The saturation field of a Heisenberg magnet on an infinite chain of corner-sharing tetrahedra

Site i has spin sᵢ and spin vector Sᵢ (ħ = 1). H is the sum of h over all shifts of the site numbers by multiples of 3. When −BΣᵢ Sᵢᶻ is added, the fully polarized state is a ground state exactly when B ≥ B*. Enclose B* for
  (a) h = S₁·S₂ + S₁·S₃ + 3S₁·S₄ + S₂·S₃ + 2S₂·S₄ + 2S₃·S₄, with spin 2 on site 1; 3/2 on sites 2 and 3
  (b) h = 2S₁·S₂ + 2S₁·S₃ + S₁·S₄ + S₂·S₃ + S₂·S₄ + S₃·S₄, with all spins 1
  (c) h = 2S₁·S₂ + 2S₁·S₃ + S₁·S₄ + S₂·S₃ + 2S₂·S₄ + 2S₃·S₄, with all spins 1

Bounds are rounded outwards (lower ones down, upper ones up). Percentages come from the rounded numbers as printed.

(a) Put nᵢ = sᵢ − Sᵢᶻ ≥ 0 and let J be the couplings. Counted from the polarized state, the energy is Σ Jnᵢnⱼ + Σ (B − Σⱼ Jsⱼ)nᵢ plus the transverse exchange. With |A|² = A†A, that exchange is the cross part of W/2, where
  W = |S₁⁺ + S₄⁺|² + (1/6)|4S₂⁺ + S₄⁺|² + (1/6)|4S₃⁺ + S₄⁺|² + |S₁⁺ + S₂⁺ + S₄⁺|² + |S₁⁺ + S₃⁺ + S₄⁺|² + (1/9)|3S₂⁺ + 3S₃⁺ + S₄⁺|² + translates.
The rest of W is Σ κᵢSᵢ⁻Sᵢ⁺, and Sᵢ⁻Sᵢ⁺ = nᵢ(2sᵢ + 1 − nᵢ) ≤ 2sᵢnᵢ. Both W and Σ Jnᵢnⱼ are nonnegative and can be dropped. So no number of flips lowers the energy once B ≥ Σⱼ Jsⱼ + κᵢsᵢ at every site:
site | Σⱼ Jsⱼ | κᵢ | field
1 | 21 | 1 + 1 + 1/6 + 1/6 + 1 + 1 + 1 + 1 + 1/9 = 58/9 | 305/9
2 | 15/2 | 8/3 + 1 + 1 = 14/3 | 29/2
3 | 15/2 | 8/3 + 1 + 1 = 14/3 | 29/2
So B* ≤ 305/9.

One magnon, made by Σ uᵢSᵢ⁻, lowers the energy if B < Σ Jsᵢsⱼ(uᵢ − uⱼ)²/Σ sᵢuᵢ². With u = (8, 1, 1), changing sign from cell to cell,
  B* ≥ [6·7² + 12·16² + 12·9²]/[2·8² + 3·1²] = 4338/131 ≥ 33.1145.

Hence 33.1145 ≤ B* ≤ 33.8889, a gap of 2.3% of the lower bound.

(b) Now
  W = (1/6)|S₁⁺ + 4S₂⁺|² + (1/6)|S₁⁺ + 4S₃⁺|² + (1/9)|S₁⁺ + 3S₂⁺ + 3S₃⁺|² + (1/2)|S₁⁺ + 2S₂⁺ + S₄⁺|² + (1/2)|S₁⁺ + 2S₃⁺ + S₄⁺|² + translates.
It is enough that B reach these fields:
site | Σⱼ Jsⱼ | κᵢ | field
1 | 8 | 1/6 + 1/6 + 1/9 + 1/2 + 1/2 + 1/2 + 1/2 = 22/9 | 94/9
2 | 4 | 8/3 + 1 + 2 = 17/3 | 29/3
3 | 4 | 8/3 + 1 + 2 = 17/3 | 29/3
So B* ≤ 94/9.

With u = (7, −1, −1), changing sign from cell to cell,
  B* ≥ [4·8² + 14² + 2·6²]/[7² + 2·1²] = 524/51 ≥ 10.2745.

Hence 10.2745 ≤ B* ≤ 10.4445, a gap of 1.7% of the lower bound.

(c) Now
  W = (3/32)|S₁⁺ + 4S₂⁺|² + (3/32)|S₁⁺ + 4S₃⁺|² + (3/32)|4S₂⁺ + S₄⁺|² + (3/32)|4S₃⁺ + S₄⁺|² + (1/4)|S₁⁺ + 2S₂⁺ + 2S₃⁺ + S₄⁺|² + (3/8)|S₁⁺ + 3S₂⁺ + S₄⁺|² + (3/8)|S₁⁺ + 3S₃⁺ + S₄⁺|² + translates.
It is enough that B reach these fields:
site | Σⱼ Jsⱼ | κᵢ | field
1 | 10 | 3/32 + 3/32 + 3/32 + 3/32 + 1/4 + 1/4 + 3/8 + 3/8 + 3/8 + 3/8 = 19/8 | 99/8
2 | 5 | 3/2 + 3/2 + 1 + 27/8 = 59/8 | 99/8
3 | 5 | 3/2 + 3/2 + 1 + 27/8 = 59/8 | 99/8
So B* ≤ 99/8.

With u = (2, −1, −1) in every cell,
  B* ≥ [8·3²]/[2² + 2·1²] = 12.

Hence 12 ≤ B* ≤ 12.375, a gap of 3.1% of the lower bound.